A Delsarte–Yudin test of the axes through the 3-element subsets of 12 objects as a ground state of 1/r³ on ℝP¹⁰

N = 220 undirected axes in ℝ¹¹ act as classical particles. Two at an angle θ have the distance r = sin θ. The energy E sums 1/r³ over all 24090 pairs, and E₀ is its minimum. The candidate is the axes through the vectors in ℝ¹² with 3 entries 9 and 9 entries −3, normalized, in the hyperplane of zero sum.

Bounds are rounded outwards (lower ones down, upper ones up). Unlike other decimals, differences from a bound (also as percentages) use its printed value.

Each has squared length 324. Moving j of the positive entries, in C(3, j) C(9, j) ways, lowers the dot product by 144j, so the inner product of the unit vectors is 1 − (4/9)j. For axes these inner products are squared.

With t = cos²θ, a pair has f(t) = 1/(1 − t)^(3/2). The zonal polynomials of ℝP¹⁰ are P₁ = (11t − 1)/10, P₂ = (65t² − 26t + 1)/40, P₃ = (323t³ − 255t² + 45t − 1)/112, P₄ = (7429t⁴ − 9044t³ + 3230t² − 340t + 5)/1280, P₅ = (6555t⁵ − 10925t⁴ + 6118t³ − 1330t² + 95t − 1)/512, … Decimals are calculated from unrounded values, and then rounded.
t | partners n | f | P₁ | P₂ | P₃ | P₄ | P₅
1/81 | 108 | 1.018808 | −7/81 | 113/6561 | −0.0043098 | 0.00099838 | −3.6354×10⁻⁵
1/9 | 84 | 1.193243 | 1/45 | −11/405 | 59/5103 | −107/32805 | −1/19683
25/81 | 27 | 1.739584 | 97/405 | −683/32805 | −9043/531441 | 0.0072350 | 0.0014112
So E/N = ½ Σ n f = 128.6162. The candidate's structure factors S_k = 1 + Σ n P_k are S₁ = 0, S₂ = 4/243, S₃ = 144160/137781, S₄ = 1.0292, S₅ = 1.0299, so it's a 1-design. Any configuration's S_k are sums of squares, and for h = Σ c_k P_k,
2E/N = 220c₀ − h(1) + Σ n (f − h) + Σ_(k≥1) c_k S_k.
A bound needs h ≤ f and c₁, c₂, … ≥ 0.

Interpolating f at its own 1/81, 1/81, 1/9, 1/9, 25/81, 25/81 gives Newton coefficients 1.018808, 1.547315, 2.215665, 2.933939, 4.938421, 8.028215, and h = 1.204989 + 2.812819 P₁ + 4.194951 P₂ + 4.108697 P₃ + 2.387816 P₄ + 0.6270703 P₅. It proves E₀/N ≥ 124.880, and misses the candidate by (c₂S₂ + c₃S₃ + c₄S₄ + c₅S₅)/2 ≈ 3.74.

In an ideal 2-design, the 219 partners would have Σt = 19, Σt² = 47/13. Radau quadrature puts them at 0 and the root of 247t − 47, that is at 0, 0.1903, with weights 119.15, 99.85. Let h touch f nearby. The divided differences of f at 0, 1/5, 1/5 are
order 0: 1, 1.397542, 1.397542
order 1: 1.987712, 2.620392
order 2: 3.163399
Newton's products expand as
t = 1/11 + (10/11) P₁
t(t − 1/5) = 2/715 + (2/11) P₁ + (8/13) P₂
So h = 1.18955 + 2.382175 P₁ + 1.946707 P₂. The slack f − h = t(t − 1/5)² f⁽³⁾(ξ)/6 is nonnegative, like every derivative of f. Hence E₀/N ≥ (220c₀ − h(1))/2 ≈ (220 × 1.18955 − 5.51843)/2, and
128.091 ≤ E₀/N ≤ 128.617.

These bounds differ by 0.526, which is 14% of the 3.66 saved over random positions. Of the slack, 16.4% comes from t = 1/81, 29.0% from t = 1/9, 51.5% from t = 25/81 and 3.1% from S₂. The candidate is not a ground state: numerical descent reaches a verified E/N ≤ 128.318, which is below the candidate's E/N by 0.298, or 57% of the gap. So 128.091 ≤ E₀/N ≤ 128.318.

Lower degrees give 125.4 (degree 1, contacts at 0.087).